Stark shift of dibromomethane at 10 kV/cm

Treat dibromomethane (SMILES BrCBr) as a rigid rotor with principal axes a, b and c, ignoring nuclear spin. Its calculated dipole (B3LYP/def2-SVPD) is 1.45 D along the b axis. With no angular momentum about the field, a state is a function of the field's direction n = (x, y, z) in the frame (a, b, c). In GHz, with its rounded rotational constants, a coupling of 0.5034 per D·kV/cm and L = −i n×∇ on the unit sphere,

H = 26.53 L_x² + 1.192 L_y² + 1.15 L_z² − 7.3y.

Bound its lowest eigenvalue E, and how well 10 kV/cm orients the dipole. All claims are about this model, not about experiment.

Bounds, including derived ones and any figure marked "at least", are rounded outwards (lower ones down, upper ones up). Gaps and percentages come from the printed bounds.

The field term alone gives E ≥ −7.3. To use the kinetic energy, take Barta's bound E ≥ min Hψ/ψ with ψ = exp(k·n). The linear part of this local energy is (27.68k_y − 7.3)y, when k_x = k_z = 0, and the rest is −26.53(n×k)_x² − 1.192(n×k)_y² − 1.15(n×k)_z². Cancelling the linear part, with k ≈ (0, 0.264, 0), proves E ≥ −1.85. The better choice k = (0, 0.23, 0) has

Hψ/ψ ≈ −0.9336y − 0.0608x² − 1.4034z².

Add 1.404(x² + y² + z² − 1), which is zero, and complete the squares:

1.343x² + 1.404(y − 0.3325)² + 0.000563z² − 1.5592.

Done in exact fractions, this gives E ≥ −1.560.

From above, k = (0, 0.26, 0) has |⟨n⟩| = coth 2|k| − 1/(2|k|) = 0.170287, with |k| = 0.260000, and energy (0.170287/0.260000)(13.84·0.26² − 7.3·0.26). Hence E ≤ −0.6303.

For a convergent ladder, keep the spherical harmonics up to J, and within the rest replace the field term by its minimum, −7.3. That lowers H and leaves only shell J + 1 coupled; higher shells lie above 1.15(J + 2)(J + 3) − 7.3. At J = 0 the coupled levels solve E = −7.3²/[3(20.380 − E)], the rest of shell 1 lies at −4.958 and 20.422, and the bound is the least of all these.

J | lower | Ritz (upper) | gap/|E| | time
0 | −5.0 | 0 | 781% | 6 ms
1 | −0.82 | −0.62 | 31% | 7 ms
2 | −0.64037 | −0.63994 | 0.067% | 7 ms
3 | −0.6402907 | −0.6402874 | 0.00052% | 8 ms
4 | −0.64028984 | −0.64028982 | 3.1×10⁻⁶% | 8 ms

So the exponentials miss E by 144% from below and 1.6% from above, and the ladder passes them at J = 1 and J = 2. Second-order perturbation theory, −(7.3²/27.68)/3 = −0.64174, is too low by at least 0.0014. Harmonic libration about the field, with quanta 4.098 and 19.68, gives half their sum less 7.3, or 4.589, too high by at least 5.2.

E is concave in the field, and its slope against the relative field is −7.3⟨cos⟩, for the angle between dipole and field. At 9.9 and 10.1 kV/cm it is at least −0.62759 and −0.65312, against at most −0.64028 midway. So (−0.62759 + 0.64028)/0.01 ≤ 7.3⟨cos⟩ ≤ (−0.64028 + 0.65312)/0.01, and for dibromomethane ⟨cos⟩ lies in [0.1738, 0.1759]. The next eigenvalue of this H, 2.342 above E without a field, lies in [1.985343, 1.985345] by the last row's matrices, which is 2.62563 to 2.62564 above it.

Gaps and ratios use the printed bounds unless stated. Intermediate decimals and uncertified values are each rounded from full precision. The comparisons with E use the table's best bounds, which are tighter than the worked exponentials'.